Exact dimer ground states of a spin-½ chain with two dimers per cell

Each cell n ∈ ℤ has spins aₙ, bₙ, cₙ and dₙ of length ½ (ħ = 1), in that order. With Tₙ = aₙ + bₙ and Uₙ = cₙ + dₙ,

H = D + λV, D = Σₙ [0.5 Tₙ² + Uₙ²], V = Σₙ [bₙ·Tₙ₊₁ + bₙ·Uₙ + aₙ₊₁·Uₙ + cₙ₊₁·Uₙ].

Singlets on these dimers have energy 0. Bracket the range −λ₋ ≤ λ ≤ λ₊ in which no state is lower.

Bounds are rounded outwards (lower ones down, upper ones up). Percentages come from the printed bounds.

If C is a spin, or a sum of spins, outside a dimer of total spin T, and has length at most ℓ, then −r T²/2 ≤ C·T ≤ ℓ T²/2, with r = 1 for ℓ = ½ and ℓ + 1 otherwise, the triplet being the worst case. H ≥ 0 as long as each dimer's term in D pays for its terms in λV.

For λ > 0, the terms of V, grouped by dimer, obey bₙ₋₁·Tₙ ≥ −Tₙ²/2 and (bₙ + aₙ₊₁ + cₙ₊₁)·Uₙ ≥ −(5/2) Uₙ²/2, so λ₊ ≥ 4/5. H is also the sum of the translates of

0.3 T₂² + 0.2 T₃² + 0.6 U₁² + 0.4 U₂² + λ[0.42 b₁·T₂ + 0.58 b₂·T₃ + 0.3 b₁·U₁ + 0.7 b₂·U₂ + 0.46 a₂·U₁ + 0.54 a₃·U₂ + c₂·U₁],

which on b₁…b₃ first turns negative at |λ| = 0.9331 for total spin ½, 1.1210 for 3/2, 1.6274 for 5/2 and 11.2636 for 7/2 (and no sooner for any other), so λ₊ ≥ 0.933.

Any state with ⟨λV⟩ < 0 wins once |λ| > ⟨D⟩/|⟨V⟩|. As a product state that repeats every cell, couple b₁ with a₂ to a singlet, so that ⟨b₁·a₂⟩ = −3/4; likewise c₁ with d₁. Per cell this has ⟨D⟩ = 3/4 and ⟨V⟩ = −3/4, so λ₊ ≤ 1. The shares printed above for b₁…b₃ are rounded, so its optimized bound below is higher. Sharing each term among its copies in a cluster, equally or optimally, gives these lower bounds on λ₊:

best cluster tried of each length | equal shares | optimized | short of 1 by | time
b₁…c₂ | 0.844 | 0.844 | 16% | 0.03 s
a₁…c₂ | 0.780 | 0.888 | 11% | 0.03 s
a₁…d₂ | 0.756 | 0.892 | 11% | 0.05 s
b₁…b₃ | 0.854 | 0.937 | 6.3% | 0.09 s
b₁…c₃ | 0.878 | 0.959 | 4.1% | 0.2 s
b₁…d₃ | 0.820 | 0.967 | 3.3% | 0.8 s
c₁…b₄ | 0.849 | 0.982 | 1.8% | 4 s

So 0.982 ≤ λ₊ ≤ 1. The lower bound comes from the row c₁…b₄, by a separate certificate that is not printed.

For λ < 0, the terms of −V, grouped by dimer, obey −bₙ₋₁·Tₙ ≥ −(1/2) Tₙ²/2 and −(bₙ + aₙ₊₁ + cₙ₊₁)·Uₙ ≥ −(3/2) Uₙ²/2, so λ₋ ≥ 4/3. H is also the sum of the translates of

0.5 T₂² + U₁² + λ[b₁·T₂ + b₁·U₁ + a₂·U₁ + c₂·U₁],

which on b₁…c₂ first turns negative at |λ| = 2.0000 for total spin 1, 1.5000 for 2 and 1.5000 for 3 (and no sooner for any other), so λ₋ ≥ 1.5.

As a product state that repeats every cell, point a₁, b₁, c₁, d₁ up. Per cell this has ⟨D⟩ = 3 and ⟨V⟩ = 2, so λ₋ ≤ 3/2. So λ₋ = 3/2 exactly.